Ground state of 6 logarithmic charges on the real line beside 1 fixed charge

6 classical unit charges move on the real line, with the pair energy −ln|x − x′|. Each also has the energy U(x) = x²/2 − (1/2)x − (3/2) ln|x|, from a displaced harmonic trap and a charge 3/2 fixed at 0. Find the lowest energy E₀, and how many charges lie on each side of 0.

Bounds, including the cost of any other n, are rounded outwards (lower ones down, upper ones up). Gaps come from the printed bounds.

With the order fixed, and the number n of charges left of 0, every term is convex, so the energy lies above its tangent plane and a stationary point is that sector's minimum. Following Stieltjes, let y = Π(x − x_i). The force on x_i from the other mobile charges is y″/(2y′), and must equal U′ = x − 1/2 − (3/2)/x. So xy″ + (−2x² + x + 3)y′ vanishes at all 6 zeros of y, and is a multiple of y. The leading power fixes the factor as −12x + λ, with λ still free.

Moving −12xy to the left leaves a tridiagonal eigenvalue problem for λ:
1 ↦ 12x
x ↦ 10x² + x + 3
x² ↦ 8x³ + 2x² + 8x
x³ ↦ 6x⁴ + 3x³ + 15x²
x⁴ ↦ 4x⁵ + 4x⁴ + 24x³
x⁵ ↦ 2x⁶ + 5x⁵ + 35x⁴
x⁶ ↦ 6x⁶ + 48x⁵
The leading minors of λ minus this matrix, by the three-term recursion, are
λ
λ² − λ − 36
λ³ − 3λ² − 114λ + 72
λ⁴ − 6λ³ − 225λ² + 534λ + 4104
λ⁵ − 10λ⁴ − 345λ³ + 1866λ² + 18384λ − 26784
λ⁶ − 15λ⁵ − 435λ⁴ + 4431λ³ + 40554λ² − 193464λ − 440640
λ⁷ − 21λ⁶ − 441λ⁵ + 8001λ⁴ + 47088λ³ − 615924λ² − 1044720λ + 5215104

The last has 7 real roots. Each gives a y with a different n, as isolating its zeros in interval arithmetic shows, so every sector is covered. Σx and E use the unrounded zeros.
λ | Σx | zeros | n | E, at least
−16.856 | 11.428 | 0.37, 0.872, 1.463, 2.122, 2.861, 3.74 | 0 | 1.2676
−9.99 | 7.995 | −1.79, 0.543, 1.173, 1.871, 2.644, 3.554 | 1 | −3.6213
−3.702 | 4.851 | −2.176, −1.165, 0.825, 1.592, 2.413, 3.361 | 2 | −5.761860
2.413 | 1.793 | −2.451, −1.528, −0.747, 1.233, 2.141, 3.145 | 3 | −5.4384
8.926 | −1.463 | −2.689, −1.816, −1.096, −0.486, 1.756, 2.867 | 4 | −2.6450
16.133 | −5.067 | −2.913, −2.074, −1.389, −0.806, −0.333, 2.448 | 5 | 2.8532
24.075 | −9.037 | −3.126, −2.314, −1.653, −1.088, −0.612, −0.243 | 6 | 11.4397
Each sector attains its E, so −5.761860 ≤ E₀ ≤ −5.761859, with n = 2. Any other n costs at least 0.32 more. For n = 2, y ≈ x⁶ − 4.851x⁵ − 1.448x⁴ + 30.15x³ − 20.92x² − 33.31x + 26.99.

Cluster bounds, for comparison. Averaging over all subsets of m charges, E is 30/(m(m − 1)) times the mean energy of a subset in the weaker field tU, with t = (m − 1)/5. The same equation gives a subset's minimum. The last column is the gap per pair, relative to the unit coupling.
m | t | best positions | minimum | factor | lower bound | gap
2 | 1/5 | −1.651, 2.374 | −1.03844 | 15 | −15.577 | 65%
3 | 2/5 | −1.744, 1.192, 2.956 | −2.12232 | 5 | −10.612 | 32%
4 | 3/5 | −2.231, −0.936, 1.487, 2.926 | −3.18420 | 5/2 | −7.961 | 15%
5 | 4/5 | −2.199, −1.071, 1.057, 2.06, 3.189 | −4.62379 | 3/2 | −6.936 | 7.8%